Temple's bound for an excited level of He₂H⁴⁺ as a bent triatomic

Nuclei 1–3, of charges 2, 2, 1, are fixed in the xy plane with R₁₂ = 3, R₂₃ = 3 and an angle of 150° at 2, which the x axis bisects. An electron in ℝ³, at distances r₁, r₂, r₃ from them, has H = −½Δ − 2/r₁ − 2/r₂ − 1/r₃ in atomic units. We enclose the lowest level E that transforms like z under Cs, about the centroid, from a trial function's mean ⟨H⟩ and variance σ².

Bounds are rounded outwards (lower ones down, upper ones up), and gaps come from the printed numbers. Each basis's ⟨H⟩ and Eckart's numerator are rounded up, and ρ and Eckart's denominator down.

The point group is Cs, and no two sites are equivalent. The distances, which the sums use unrounded, are
site | to 1 | to 2 | to 3 | others' charge/distance, summed
1 | 0 | 3 | 5.80 | 0.839
2 | 3 | 0 | 3 | 1.00
3 | 5.80 | 3 | 0 | 1.01

All trial functions below have E's symmetry. If ρ is at most the next level of that symmetry, then ⟨(H−E)(H−ρ)⟩ ≥ 0, so E ≥ ⟨H⟩ − σ²/(ρ − ⟨H⟩) once ⟨H⟩ < ρ. Birman–Schwinger with N Sturmian shells on each of the 3 sites and a bounded tail certifies these floors under the first three such levels:
N | lowest | second | third | time
2 | −2.04 | −1.97 | −1.68 | 10 ms
4 | −1.50 | −1.30 | −1.01 | 10 ms
6 | −1.44 | −1.19 | −0.935 | 20 ms
8 | −1.44 | −1.17 | −0.928 | 50 ms
12 | −1.43 | −1.16 | −0.927 | 0.9 s
14 | −1.428 | −1.155 | −0.9262 | 2.2 s
So take ρ = −1.16.

Now give each site Gaussians with exponents 0.015×2.5ʲ, j = 0–16 for p, 0–7 for d and 2–5 for f, and keep their combinations of that symmetry; the interval integrals take 1.5 s. Temple uses the Ritz vector, and Lehmann's bound is Temple's maximized over the basis, which grows in j or in angular momentum, whichever gives the smaller σ². The split is the percentage of σ² within 0.1 of a site, from 0.1 to 1, and beyond 1 (uncertified).
basis | size | ⟨H⟩ | σ² ≤ | split | Temple | Lehmann | its gap/(−E)
p, j≤4 | 15 | −1.400 | 0.0643 | 1/62/37 | −1.67 | −1.63 | 16%
p, j≤6 | 21 | −1.4072 | 0.0239 | 4/26/70 | −1.504 | −1.488 | 5.7%
pd, j≤6 | 63 | −1.4252 | 0.00972 | 10/50/40 | −1.462 | −1.460 | 2.4%
pd, j≤8 | 75 | −1.4253 | 0.00461 | 7/11/82 | −1.443 | −1.440 | 1.0%
pdf, j≤8 | 111 | −1.42679 | 0.000816 | 40/21/39 | −1.4299 | −1.4297 | 0.20%
pdf, j≤11 | 120 | −1.42679 | 0.000416 | 5/19/76 | −1.4284 | −1.4280 | 0.085%
pdf, j≤16 | 135 | −1.42679 | 0.000415 | 4/20/76 | −1.4284 | −1.4280 | 0.085%
In the last row Temple's bound is 0.000415/0.267 ≈ 0.0016 under ⟨H⟩, and doesn't beat the Sturmian floor −1.428.

Raising the top exponent from 3.7 to 23 divides σ² by 2.1 and lifts Temple's bound by 0.019, while the unrounded ⟨H⟩ moves by 9×10⁻⁵.

Leaving out some of the 135 functions moves the two unrounded bounds as follows:
left out | ⟨H⟩ rises by | Lehmann falls by
j>8 | 8.9×10⁻⁷ | 0.0017
exponents up to 0.0375 | 3.1×10⁻⁶ | 2.8×10⁻⁵
d | 0.013 | 0.015
f | 0.0015 | 0.010
those on {1} | 0.018 | 0.010
those on {2} | 0.062 | 0.054
those on {3} | 0.00018 | 0.00073

The second level's floor from N = 2, −1.97, is under E itself and can't serve as ρ. With ρ = −1.3 from N = 4, Temple's last gap would be 0.0033 in place of 0.0016. Lehmann's method with two levels under ρ = −0.927 gives E ≥ −1.4274. Its floor for the second level of this symmetry, with the second Ritz value, puts that level in [−1.15386, −1.15335], which is [0.2729, 0.2741] above E. By Eckart's inequality, at most (⟨H⟩ − E)/(ρ − E) ≤ 0.00061/0.267 ≤ 0.0023 of the last Ritz vector's squared norm lies outside the true state. Altogether −1.4274 ≤ E ≤ −1.42679.